Stretching zero-point energy of HMgF

Consider the 2 bonds of HMgF, leaving out all other motion: 1 is Mg–F (1.761 Å, a = 1.71 Å⁻¹); 2 is Mg–H (1.682 Å, a = 1.19 Å⁻¹). With Δrᵢ a bond's extension and aᵢ its Morse parameter, let xᵢ = aᵢΔrᵢ ∈ ℝ, pᵢ = −i∂/∂xᵢ and yᵢ = 1 − exp(−xᵢ). Wilson's kinetic matrix and B3LYP/def2-TZVPP force constants, rounded and without couplings under 0.4%, give symmetric matrices g and f. In cm⁻¹, H = p·gp + y·fy, with

p·gp = 4.65p₁² + 24.7p₂² − 2.9p₁p₂,
y·fy = 27900y₁² + 28500y₂² + 1300y₁y₂.

Bound its lowest eigenvalue E. All claims are about this model, not about experiment.

Bounds, including any figure marked "at least" or "at most", are rounded outwards (lower ones down, upper ones up); within lower bounds, ε and d·η/2 are rounded up, and the bonds' energies down, while the full N is shrunk slightly. The percentages below come from the printed numbers.

Uncoupled, each bond would be a Morse oscillator with energy √(gᵢᵢfᵢᵢ) − gᵢᵢ/4, in all 359.025 + 832.842 = 1191.867. Since |2gᵢⱼpᵢpⱼ| ≤ ε(gᵢᵢpᵢ² + gⱼⱼpⱼ²) for ε = |gᵢⱼ|/√(gᵢᵢgⱼⱼ), and likewise for f, paying for the cross terms leaves the shares (0.864, 0.864) of the gᵢᵢ and (0.976, 0.976) of the fᵢᵢ. So E ≥ 329.75 + 765.12 = 1094.87, and with one quantum in bond 1 the next level is at least 1748.35.

Completing a square with any vector field F(x) gives p·gp ≥ div F − F·g⁻¹F. Take F = N(y − η) for a matrix N with diagonal d, so that div F = Σdᵢ(1 − yᵢ), and put η = f⁻¹d/2. What remains is a quadratic form, and

E ≥ tr N − d·η/2 whenever f − Nᵀg⁻¹N ⪰ 0.

For N = diag(328.2, 805.2) that matrix has the pivots 4300, 6.32, and E ≥ 1133.4 − 6.55. The choice N = √(gf) makes the matrix vanish. Its trace is half the sum of the harmonic frequencies 713.2, 1678.8, which before their rounding is at least 1196.0310. It has d = (357.97, 838.07) and η = (0.00608, 0.0146), whose unrounded values give d·η/2 ≤ 7.1905. A rounded version that passes the test exactly is N = [357.96, −32.02; −20.4, 838.06], which gives 1188.829.

From above, take the product of exp(−bᵢ(1 − mᵢ)xᵢ + bᵢyᵢ), with b = (77.46, 33.97) and means ⟨y⟩ = m = (0.00612, 0.0146). Its energy is 592.40 (kinetic) + 592.35 (variances) + 7.24 (m·fm). Ritz's method multiplies it by polynomials in y. Each distance below is to the best opposite bound, 1188.850276 or 1188.850305, relative to the anharmonic correction 7.1905.

method | bound | distance | time
N diagonal | ≥ 1126.85 | 862% | 30 ms
N full (4 entries) | ≥ 1188.8405 | 0.14% | 2 ms
degree 0 (1 function) | ≤ 1192.0 | 44% | 20 ms
degree 2 (6 functions) | ≤ 1188.889 | 0.54% | 20 ms
degree 4 (15 functions) | ≤ 1188.85067 | 0.0055% | 20 ms
degree 6 (28 functions) | ≤ 1188.850305 | 0.00040% | 20 ms

Temple's inequality, with the variance 0.01585 at degree 6 and the next level's bound 1748.35, gives E ≥ 1188.850276. That beats the full N. So 1188.850276 ≤ E ≤ 1188.850305 for HMgF, and the uncoupled value is too high by at least 3.0.

Relative to the diagonal, bonds 1 and 2 are coupled by −0.135 in g and 0.023 in f, and their y's have correlation −0.073 in the Ritz state. Ignoring it costs at most 63 from below (N diagonal) and at most 3.2 from above (a product).

For other masses, recalculate the full N, and the Ritz value at degree 6 with b and m adapted to the new g. A deuteron on bond 2 makes g₂₂ = 12.87 and 956.518 ≤ E ≤ 956.533.

Gaps and ratios use the printed bounds unless stated. Intermediate decimals and uncertified values are each rounded from full precision. The final lower bound is from Temple's inequality. The rounded N that is printed proves less.